Two spinless fermions in a harmonic trap with a barrier, in one dimension

Two spinless fermions (ħ = m = 1) move in the continuum on the whole line, in the potential v(x) = 0.125x² + exp(−x²/0.25). They have the Gaussian repulsion w(r) = 0.5 exp(−r²). E is the lowest level, and E′ the second level.

Bounds, including those on v, orbital energies and Onsager's cost, are rounded outwards (lower ones down, upper ones up). Gaps come from the printed numbers.

Cutting the line at ±7 with Neumann conditions can only lower E, and v ≥ 6.125 outside. With one or two particles out there, their repulsion dropped and the rest bounded as below, the energy is at least 0.514 + 6.125 = 6.639 or 2 × 6.125 = 12.250. So a lower bound for |x| < 7 holds on the whole line, up to 6.639.

Inside the cuts, orbitals 1 to 4 have energies of at least 0.5144, 0.7833, 1.4040, 1.7912. Dropping w gives E ≥ 0.5144 + 0.7833 = 1.2977.

Onsager: w is positive definite, so the two particles with countercharges 0.7 and 0.7 at −1.25 and 1.25 have energy ≥ 0, self-terms included. In place of their repulsion, v gains 0.7w(|x + 1.25|) + 0.7w(|x − 1.25|), at a cost of ½(2 + 0.7² + 0.7²)w(0) + 0.49w(2.5) ≤ 0.746. The new levels inside the cuts give E ≥ 0.761 + 1.015 − 0.746 = 1.030, worse than dropping w.

A preliminary trial state gives E ≤ 1.33. Bazley's inequality w ≥ P[P(w + c)⁻¹P]⁻¹P − c holds for any projection P and shift c > 0. If P keeps the orbital products with energy under the cutoff 1.33 + c, all others stay at or above 1.33, and a finite matrix gives the bound. For the orbitals (1,2) alone, ⟨w⟩ ≈ 0.140 − 0.116 ≈ 0.024 would become 1/1.389 − 0.7 ≈ 0.020 at c = 0.7. The cutoff 2.03 keeps (1,2) and (1,3), where 1/(w + 0.7) ≈ [[1.389, 0], [0, 1.359]]. From unrounded entries and orbital energies, H becomes [[1.3178, 0], [0, 1.9541]], which gives 1.317. The final trial state's main configurations in the first eight orbitals have these uncertified weights.
orbitals | energy | in that matrix's lowest state | in the final trial state
(1,2) | 0.5144 + 0.7833 = 1.2977 | 1.0000 | 0.9986
(2,3) | 0.7833 + 1.4040 = 2.1873 | left out | 0.0010
all others | – | under 0.0005 | 0.0004

Rayleigh–Ritz with walls at ±7 gives upper bounds, and gaps are relative to w's effect, 0.0224.
c | cutoff | Neumann states | lower | upper | gap | time
0.7 | 2.03 | 2 | 1.3177 | 1.3220 | 19% | 40 ms
2 | 3.33 | 9 | 1.31964 | 1.32049 | 3.8% | 60 ms
5 | 6.33 | 36 | 1.32001 | 1.32013 | 0.54% | 60 ms
10 | 11.33 | 111 | 1.3200468 | 1.3200545 | 0.034% | 80 ms
So 1.3200468 ≤ E ≤ 1.3200545. The trial state has ⟨w⟩ ≈ 0.0205 and largest natural occupations 1.000, 1.000, under 0.001, under 0.001.

The same method encloses the other states.
state | bound without w (inside the cuts) | main orbitals and weight | lower | upper | minus E
second level | 1.9184 | (1,3), over 99% | 1.957764 | 1.957782 | [0.6377095, 0.6377352]
third level | 2.1873 | (2,3), 98% | 2.2363111 | 2.2363136 | [0.9162566, 0.9162668]

Other repulsions give:
w | E | E′ − E
0.05 exp(−r²) | [1.30019, 1.30020] | [0.62258, 0.62260]
0.125 exp(−r²) | [1.30370, 1.30372] | [0.62534, 0.62537]
0.25 exp(−r²) | [1.30937, 1.30938] | [0.62973, 0.62975]
0.75 exp(−r²) | [1.32992, 1.32993] | [0.64474, 0.64476]